Which types of cubic operator raise the lower bound

Example 1: vinyl bromide, in the valence orbitals of 6-31G

Vinyl bromide (C₂H₃Br, SMILES C=CBr, with its heavy atoms numbered from the left). Its nuclei are fixed at these points, in Å:
C1 0.311 −2.097 0
C2 −0.527 −1.083 0
Br 0.045 0.724 0
H4 1.379 −1.962 0
H5 −0.055 −3.11 0
H6 −1.601 −1.178 0
We keep 18 electrons in 15 localized RHF/6-31G valence orbitals, freeze 32 core electrons and leave out everything beyond the span of the intrinsic atomic orbitals (built on a minimal ANO-RCC basis). Filled in Hartree–Fock: 1 = σ(C1–C2), 2 = πz(C1–C2), 3 = σ(C1–H4), 4 = σ(C1–H5), 5 = σ(C2–Br), 6 = σ(C2–H6), 7 = s(Br), 8 = p(Br), 9 = pz(Br). Empty: 10 = σ*(C1–C2), 11 = πz*(C1–C2), 12 = σ*(C1–H4), 13 = σ*(C1–H5), 14 = σ*(C2–Br), 15 = σ*(C2–H6).

H is the Hamiltonian in these orbitals, defined by its integrals rounded to doubles, and E₀ is its lowest singlet energy, in this finite basis and not the continuum. Energies are in millihartree, measured from the Hartree–Fock energy, rounded to −2649.46845 hartree. Hartree–Fock means the solution that our iterations reach, which need not be the lowest. Bounds are proved, rounding errors included, and other numbers are only computed. The bounds are rounded outwards, and the windows between them come from the printed numbers, as do percentages. A solve can stop short of its optimum, usually by under 0.1 millihartree, so two solves of the same program can differ slightly.

A lower bound L comes from a semidefinite program that writes H − L as a sum of squares, plus terms that vanish at this electron number and spin. The P, Q and G conditions supply the squares O†O in which O is a sum of terms a_p a_q (P), of terms a†_p a†_q (Q), or of terms a†_p a_q and a constant (G). The T2′ condition supplies (C + u)†(C + u) + (C + v)(C + v)†, whose three-body parts cancel. Here C is a sum of cubic terms a†_p a_q a_r, and u and v are sums of single annihilators. We use the doublet part of T2′, in which C has spin ½ and is a sum of terms E_pq a_r, where E_pq = a†_p↑ a_q↑ + a†_p↓ a_q↓. The dual program minimizes the energy over one- and two-electron density matrices that give the vanishing terms a zero mean and no allowed square a negative one. No real state need have these relaxed density matrices. A square's mean is a quadratic form in its coefficients, so each condition says that this form's matrix has no negative eigenvalue. To write it, we normal-order the terms with respect to Hartree–Fock, and count distinct products of spin-orbital operators as orthonormal.

An upper bound comes from a trial state, for which we try two or more choices of orbitals and starting point, suggested by a rough solve with T2′, and keep the most promising. Apart from the bound, we compute the state's second-order perturbation correction, from a random sample of its terms if there are too many to sum.

A selected-CI trial state of about 1 million determinants in localized orbitals gives E₀ ≤ −151.5, and second-order perturbation theory would lower its energy by less than 0.01. P, Q and G give E₀ ≥ −194.8, so the window between the bounds is 43.3 wide.

The whole T2′ matrix has rows for 15³ = 3375 index triples pqr. It gives E₀ ≥ −152.6, a window of 1.1. We now build it up by type, with u and v ranging over all orbitals. We sort the orbitals into classes: c = 2, 11 (most correlated, with an occupation in the trial state more than 0.06 from Hartree–Fock's); f = 1, 3–9 (other filled); e = 10, 12–15 (other empty). A pattern such as e†ce stands for the terms a†_p a_q a_r with p in e, one of q and r in c and the other in e, and ∗ is any orbital. Each round tries adding each of several patterns, and keeps the one that gains most. We stop after 11 rounds, or sooner if we have 94% of the whole matrix's gain or fewer than three candidates.

Before trying a change, we find the lowest and the fifth-lowest eigenvalue of the enlarged T2′ matrix at the present relaxed density matrices, in thousandths. A negative eigenvalue is a violation, and any above −0.05 is shown as 0.

We consider the patterns with at most one ∗. A round's candidates are those that hold under 45% of all triples and would add something, counting as one any that would add the same triples. If that makes 20 or more, we cut them down to those that would add at least 10% to our triples, or at least 2% of all triples. If there are more than twelve candidates, we make a quick estimate of the lowest eigenvalue with each, and try the seven with the lowest estimates, and four others at random.

Round 1. We try 11 of the 33 candidates.
pattern | new triples | lowest eigenvalue | fifth
f†ce | 160 | 0 | 0
f†f∗ | 1408 | −7.4 | −6.0
f†ee | 200 | −7.9 | −1.8
f†e∗ | 1000 | −9.0 | −6.5
e†c∗ | 280 | −4.6 | −3.7
e†ff | 320 | −9.6 | −1.4
e†f∗ | 880 | −10.3 | −6.5
∗†cf | 480 | −6.2 | −4.6
∗†ff | 960 | −10.4 | −4.0
∗†fe | 1200 | −7.6 | −6.8
∗†ee | 375 | −8.2 | −3.3
Gains (here and below, from the unrounded bounds), largest first: ∗†fe 12.1, e†f∗ 10.9, f†e∗ 10.8, f†f∗ 9.8, ∗†ff 5.7, ∗†ee 4.9, e†ff 4.6, f†ee 4.3, ∗†cf 1.7, e†c∗ 0.99, f†ce 0.00.
We add ∗†fe, which makes 1200 triples and gives E₀ ≥ −182.7, a window of 31.2.

Round 2, with ∗†fe. We try 11 of the 22 candidates.
pattern | new triples | lowest eigenvalue | fifth
c†c∗ | 112 | −8.7 | −5.3
c†ff | 128 | −3.8 | −1.5
f†f∗ | 768 | −3.0 | −2.5
f†ee | 200 | −9.7 | −5.5
f†e∗ | 360 | −10.3 | −5.8
e†ff | 320 | −9.7 | −6.1
e†f∗ | 480 | −9.8 | −6.2
e†e∗ | 225 | −3.0 | −1.8
∗†cf | 480 | −5.2 | −4.1
∗†ff | 960 | −10.3 | −6.3
∗†ee | 375 | −9.7 | −5.5
Gains, largest first: ∗†ff 12.7, ∗†ee 10.7, e†f∗ 9.4, e†ff 9.3, f†e∗ 9.0, c†c∗ 8.5, f†ee 8.3, ∗†cf 6.9, f†f∗ 4.3, e†e∗ 3.0, c†ff 1.0.
We add ∗†ff, which makes 2160 triples and gives E₀ ≥ −170.0, a window of 18.5.

Round 3, with ∗†fe and ∗†ff. We try 11 of the 15 candidates.
pattern | new triples | lowest eigenvalue | fifth
c†c∗ | 112 | −6.6 | −4.1
c†e∗ | 90 | −2.2 | −1.7
f†ce | 160 | −1.5 | −0.5
f†c∗ | 448 | −3.7 | −2.7
f†ee | 200 | −2.0 | −1.0
e†cf | 160 | −1.7 | −0.6
e†c∗ | 280 | −3.6 | −2.4
e†ee | 125 | −2.4 | −1.2
e†e∗ | 225 | −2.4 | −1.4
∗†cf | 480 | −5.4 | −2.9
∗†ce | 300 | −3.4 | −1.8
Gains, largest first: c†c∗ 10.3, ∗†cf 7.6, ∗†ce 5.5, c†e∗ 4.8, f†c∗ 4.2, f†ee 3.2, e†e∗ 3.2, e†c∗ 3.0, e†ee 2.7, e†cf 0.73, f†ce 0.72.
We add c†c∗, which makes 2272 triples and gives E₀ ≥ −159.7, a window of 8.2.

Round 4, with ∗†fe, ∗†ff and c†c∗. We try 11 of the 17 candidates.
pattern | new triples | lowest eigenvalue | fifth
c†ee | 50 | −1.5 | 0
f†cc | 32 | −2.0 | −0.4
f†c∗ | 448 | −2.1 | −1.0
f†ee | 200 | −1.4 | −0.6
e†cc | 20 | −2.8 | −0.8
e†cf | 160 | −3.5 | −0.1
e†ce | 100 | −0.6 | 0
e†c∗ | 280 | −4.1 | −1.3
e†e∗ | 225 | −0.9 | −0.6
∗†cc | 52 | −3.1 | −1.8
∗†cf | 416 | −4.0 | −0.5
Gains, largest first: e†c∗ 3.2, ∗†cc 2.7, f†c∗ 2.4, f†ee 2.4, e†cc 1.8, ∗†cf 1.7, f†cc 1.6, e†e∗ 1.2, e†cf 1.1, e†ce 0.18, c†ee 0.15.
We add e†c∗, which makes 2552 triples and gives E₀ ≥ −156.5, a window of 5.0.

Round 5, with ∗†fe, ∗†ff, c†c∗ and e†c∗.
pattern | new triples | lowest eigenvalue | fifth
c†ee | 50 | −0.6 | 0
f†cc | 32 | −1.3 | −0.1
f†cf | 256 | −1.5 | −0.3
f†ce | 160 | −0.6 | −0.1
f†c∗ | 448 | −1.7 | −0.8
f†ee | 200 | −1.2 | −0.5
f†e∗ | 360 | −1.3 | −0.6
e†ee | 125 | −0.6 | −0.3
∗†ee | 375 | −1.2 | −0.6
Gains, largest first: ∗†ee 2.0, f†e∗ 2.0, f†c∗ 1.8, f†ee 1.6, f†cf 0.89, f†cc 0.80, e†ee 0.53, f†ce 0.22, c†ee 0.06.
We add ∗†ee, which makes 2927 triples and gives E₀ ≥ −154.5, a window of 3.0.

So 87% of the triples gain 40.3 of the possible 42.2, or 95%.

Example 2: vinyl bromide with its C2–Br bond stretched to 4.05 Å, in the valence orbitals of 6-31G

The definitions and methods carry over from above, with every symbol now referring to this example.

Vinyl bromide (C₂H₃Br, SMILES C=CBr, with its heavy atoms numbered from the left), with its C2–Br bond stretched from 1.89 to 4.05 Å. Its nuclei are fixed at these points, in Å:
C1 −0.145 −3.536 0
C2 −0.983 −2.521 0
Br 0.24 1.34 0
H4 0.923 −3.4 0
H5 −0.51 −4.548 0
H6 −2.057 −2.616 0
We keep 18 electrons in 15 localized RHF/6-31G valence orbitals, freeze 32 core electrons and leave out everything beyond the span of the intrinsic atomic orbitals (built on a minimal ANO-RCC basis). Filled in Hartree–Fock: 1 = σ(C1–C2), 2 = πz(C1–C2), 3 = σ(C1–H4), 4 = σ(C1–H5), 5 = σ(C2–Br), 6 = σ(C2–H6), 7 = s(Br), 8 = p(Br), 9 = pz(Br). Empty: 10 = σ*(C1–C2), 11 = πz*(C1–C2), 12 = σ*(C1–H4), 13 = σ*(C1–H5), 14 = σ*(C2–Br), 15 = σ*(C2–H6).

Energies are in millihartree, measured from the Hartree–Fock energy, rounded to −2649.27235 hartree.

A selected-CI trial state of about 400,000 determinants in atom-centred orbitals gives E₀ ≤ −226.5, and second-order perturbation theory would lower its energy by less than 0.01. P, Q and G give E₀ ≥ −276.5, so the window between the bounds is 50.0 wide.

The whole T2′ matrix has rows for 15³ = 3375 index triples pqr. It gives E₀ ≥ −228.4, a window of 1.9. We now build it up by type, with u and v ranging over all orbitals. We sort the orbitals into classes: c = 5, 14 (most correlated, with an occupation in the trial state more than 0.3 from Hartree–Fock's); f = 1–4, 6–9 (other filled); e = 10–13, 15 (other empty). Each round tries adding each of several patterns, and keeps the one that gains most per new triple.

We consider the patterns with at most one ∗. If there are more than twelve candidates, we make a quick estimate of the lowest eigenvalue with each, and try the seven with the lowest ratio of that to (new triples)^0.6, and four others at random.

Round 1. We try 11 of the 33 candidates.
pattern | new triples | lowest eigenvalue | fifth
c†cf | 64 | 0 | 0
c†c∗ | 112 | −8.9 | −0.4
c†ee | 50 | 0 | 0
c†e∗ | 250 | −11.9 | −3.9
f†cc | 32 | 0 | 0
f†ee | 200 | −12.8 | 0
e†cc | 20 | −2.8 | 0
e†c∗ | 280 | −8.2 | −1.3
e†ff | 320 | −8.8 | −0.4
∗†cc | 60 | −5.4 | 0
∗†ee | 375 | −14.6 | −2.9
Gains (here and below, from the unrounded bounds), largest first: ∗†ee 7.2, f†ee 4.3, e†ff 3.7, c†e∗ 0.86, e†c∗ 0.22, c†c∗ 0.06, c†cf 0.01, c†ee 0.01, f†cc 0.01, e†cc 0.01, ∗†cc 0.01.
We add f†ee, which makes 200 triples and gives E₀ ≥ −272.2, a window of 45.7.

Round 2, with f†ee. We try 11 of the 31 candidates.
pattern | new triples | lowest eigenvalue | fifth
c†ce | 40 | −3.4 | −1.4
c†c∗ | 112 | −15.6 | −4.9
c†ee | 50 | −5.1 | 0
c†e∗ | 250 | −13.2 | −5.6
f†cc | 32 | −4.5 | 0
f†cf | 256 | −7.5 | −1.7
f†ce | 160 | −10.1 | 0
f†ff | 512 | −7.1 | −2.2
e†cc | 20 | −3.2 | −0.2
e†c∗ | 280 | −8.2 | −2.8
∗†cc | 60 | −6.5 | −0.8
Gains, largest first: c†e∗ 5.7, f†ce 4.9, f†ff 3.1, c†c∗ 2.4, c†ee 2.1, e†c∗ 1.9, c†ce 1.5, ∗†cc 1.3, f†cc 0.91, f†cf 0.88, e†cc 0.12.
We add c†ee, which makes 250 triples and gives E₀ ≥ −270.1, a window of 43.6.

Round 3, with f†ee and c†ee. We try 11 of the 28 candidates.
pattern | new triples | lowest eigenvalue | fifth
c†ce | 40 | −4.4 | −1.4
c†c∗ | 112 | −18.6 | −5.8
c†fe | 160 | −10.3 | −2.7
c†f∗ | 352 | −12.7 | −5.9
c†e∗ | 200 | −12.0 | −5.4
f†cc | 32 | −5.1 | 0
f†ce | 160 | −10.7 | −0.5
e†ce | 100 | −3.8 | −0.7
e†ff | 320 | −4.9 | 0
∗†cc | 60 | −6.8 | −0.9
∗†cf | 480 | −13.2 | −3.6
Gains, largest first: f†ce 5.8, c†e∗ 3.6, c†c∗ 3.5, c†f∗ 3.5, ∗†cf 2.3, c†ce 2.1, e†ce 1.8, ∗†cc 1.8, c†fe 1.5, e†ff 1.5, f†cc 1.2.
We add c†ce, which makes 290 triples and gives E₀ ≥ −268.0, a window of 41.5.

Round 4, with f†ee, c†ee and c†ce. We try 11 of the 26 candidates.
pattern | new triples | lowest eigenvalue | fifth
c†cf | 64 | −13.1 | −1.3
c†c∗ | 72 | −13.1 | −2.2
c†fe | 160 | −10.9 | −3.8
c†f∗ | 352 | −21.1 | −7.0
f†cc | 32 | −5.9 | −0.3
f†ce | 160 | −12.4 | −3.1
e†c∗ | 280 | −6.0 | −3.1
e†fe | 400 | −7.7 | −5.5
e†f∗ | 880 | −12.7 | −7.9
∗†cc | 60 | −6.4 | −1.4
∗†fe | 1200 | −14.6 | −10.7
Gains, largest first: ∗†fe 17.2, e†f∗ 16.1, f†ce 7.0, e†fe 6.9, c†f∗ 4.0, ∗†cc 1.9, f†cc 1.6, c†fe 1.5, e†c∗ 1.5, c†c∗ 1.4, c†cf 1.2.
We add f†cc, which makes 322 triples and gives E₀ ≥ −266.4, a window of 39.9.

Round 5, with f†ee, c†ee, c†ce and f†cc. We try 11 of the 24 candidates.
pattern | new triples | lowest eigenvalue | fifth
c†cf | 64 | −13.6 | −1.4
c†c∗ | 72 | −13.6 | −2.0
c†fe | 160 | −10.8 | −3.5
c†f∗ | 352 | −21.1 | −6.4
f†ce | 160 | −12.5 | −3.3
f†e∗ | 800 | −15.3 | −7.1
e†cf | 160 | −1.3 | −0.1
e†c∗ | 280 | −6.7 | −3.1
e†ff | 320 | −6.5 | −0.9
∗†cf | 480 | −18.2 | −6.3
∗†ce | 260 | −13.4 | −4.6
Gains, largest first: f†e∗ 12.4, ∗†ce 7.7, f†ce 6.8, c†f∗ 3.4, ∗†cf 2.5, e†ff 1.9, e†c∗ 1.5, c†fe 1.4, c†c∗ 1.2, c†cf 1.1, e†cf 0.43.
We add f†ce, which makes 482 triples and gives E₀ ≥ −259.7, a window of 33.2.

Round 6, with f†ee, c†ee, c†ce, f†cc and f†ce. We try 11 of the 20 candidates.
pattern | new triples | lowest eigenvalue | fifth
c†cf | 64 | −15.8 | −1.3
c†c∗ | 72 | −15.8 | −3.8
c†fe | 160 | −13.3 | −4.2
c†f∗ | 352 | −21.1 | −6.7
f†f∗ | 1408 | −14.3 | −10.3
e†ce | 100 | −6.4 | −2.8
e†c∗ | 280 | −13.0 | −5.0
e†ff | 320 | −9.0 | −2.0
e†fe | 400 | −6.5 | −4.7
∗†cf | 480 | −18.2 | −6.7
∗†ff | 960 | −13.8 | −5.3
Gains, largest first: f†f∗ 11.1, ∗†ff 8.1, e†fe 4.9, c†f∗ 3.0, e†ff 2.9, ∗†cf 2.7, e†c∗ 2.0, c†c∗ 1.6, c†fe 1.5, c†cf 1.3, e†ce 0.94.
We add c†c∗, which makes 554 triples and gives E₀ ≥ −258.1, a window of 31.6.

Round 7, with f†ee, c†ee, c†ce, f†cc, f†ce and c†c∗. We try 11 of the 19 candidates.
pattern | new triples | lowest eigenvalue | fifth
c†fe | 160 | −7.2 | −3.5
f†ff | 512 | −6.3 | −2.7
f†f∗ | 1408 | −14.5 | −10.7
e†ce | 100 | −6.6 | −3.2
e†c∗ | 280 | −12.2 | −4.6
e†ff | 320 | −11.5 | −3.1
e†f∗ | 880 | −17.1 | −7.4
e†ee | 125 | −4.6 | −2.2
e†e∗ | 625 | −12.4 | −8.4
∗†cf | 416 | −8.4 | −4.3
∗†ff | 960 | −16.9 | −5.9
Gains, largest first: e†f∗ 17.5, f†f∗ 12.2, ∗†ff 11.8, e†e∗ 8.8, e†ff 5.3, f†ff 2.3, e†c∗ 2.1, ∗†cf 1.8, e†ee 1.5, c†fe 1.4, e†ce 0.93.
We add e†f∗, which makes 1434 triples and gives E₀ ≥ −240.6, a window of 14.1.

Round 8, with f†ee, c†ee, c†ce, f†cc, f†ce, c†c∗ and e†f∗. We try 11 of the 14 candidates.
pattern | new triples | lowest eigenvalue | fifth
c†ff | 128 | −3.1 | −0.3
c†fe | 160 | −4.3 | −2.2
c†f∗ | 288 | −7.1 | −2.7
f†cf | 256 | −6.1 | −3.0
f†ff | 512 | −4.4 | −2.1
f†f∗ | 1408 | −11.3 | −6.8
e†cc | 20 | −1.8 | −0.3
e†ce | 100 | −4.7 | −1.4
e†c∗ | 120 | −4.9 | −1.9
e†e∗ | 225 | −7.4 | −2.4
∗†fe | 800 | −7.0 | −4.3
Gains, largest first: f†f∗ 8.1, ∗†fe 6.8, c†f∗ 5.0, f†ff 3.4, c†ff 2.9, e†e∗ 2.7, f†cf 2.2, c†fe 2.0, e†c∗ 2.0, e†ce 1.5, e†cc 0.48.
We add e†cc, which makes 1454 triples and gives E₀ ≥ −240.1, a window of 13.6.

Round 9, with f†ee, c†ee, c†ce, f†cc, f†ce, c†c∗, e†f∗ and e†cc.
pattern | new triples | lowest eigenvalue | fifth
c†ff | 128 | −2.9 | −0.3
c†fe | 160 | −4.3 | −2.2
c†f∗ | 288 | −7.0 | −2.6
f†cf | 256 | −5.9 | −3.2
f†ff | 512 | −4.3 | −2.2
f†fe | 640 | −5.8 | −3.1
f†f∗ | 1408 | −11.2 | −6.8
e†ce | 100 | −4.9 | −1.6
e†ee | 125 | −2.7 | −1.0
e†e∗ | 225 | −7.6 | −2.7
∗†ff | 640 | −6.3 | −2.6
∗†fe | 800 | −6.8 | −4.4
Gains, largest first: f†f∗ 7.9, ∗†fe 6.6, ∗†ff 6.3, f†fe 5.1, c†f∗ 4.8, f†ff 3.4, c†ff 2.8, e†e∗ 2.6, f†cf 2.2, c†fe 1.9, e†ce 1.5, e†ee 1.3.
We add c†ff, which makes 1582 triples and gives E₀ ≥ −237.3, a window of 10.8.

Round 10, with f†ee, c†ee, c†ce, f†cc, f†ce, c†c∗, e†f∗, e†cc and c†ff.
pattern | new triples | lowest eigenvalue | fifth
c†fe | 160 | −4.3 | −2.6
f†cf | 256 | −4.8 | −2.7
f†ff | 512 | −4.3 | −2.1
f†fe | 640 | −6.4 | −2.7
f†f∗ | 1408 | −11.0 | −6.7
e†ce | 100 | −4.3 | −1.4
e†ee | 125 | −3.1 | −1.4
e†e∗ | 225 | −6.8 | −2.8
∗†fe | 800 | −7.0 | −4.2
Gains, largest first: f†f∗ 6.8, ∗†fe 5.6, f†fe 4.1, f†ff 3.4, e†e∗ 2.2, c†fe 2.0, f†cf 2.0, e†ce 1.3, e†ee 1.2.
We add e†ce, which makes 1682 triples and gives E₀ ≥ −236.0, a window of 9.5.

Round 11, with f†ee, c†ee, c†ce, f†cc, f†ce, c†c∗, e†f∗, e†cc, c†ff and e†ce.
pattern | new triples | lowest eigenvalue | fifth
c†fe | 160 | −3.3 | −1.8
f†cf | 256 | −5.1 | −3.0
f†ff | 512 | −3.8 | −2.0
f†fe | 640 | −6.2 | −2.7
f†f∗ | 1408 | −10.7 | −6.3
e†ee | 125 | −2.7 | −0.8
∗†fe | 800 | −6.7 | −3.8
Gains, largest first: f†f∗ 6.8, ∗†fe 4.9, f†fe 3.9, f†ff 3.3, f†cf 2.0, c†fe 1.3, e†ee 0.95.
We add c†fe, which makes 1842 triples and gives E₀ ≥ −234.7, a window of 8.2.

So 55% of the triples gain 41.8 of the possible 48.1, or 87%.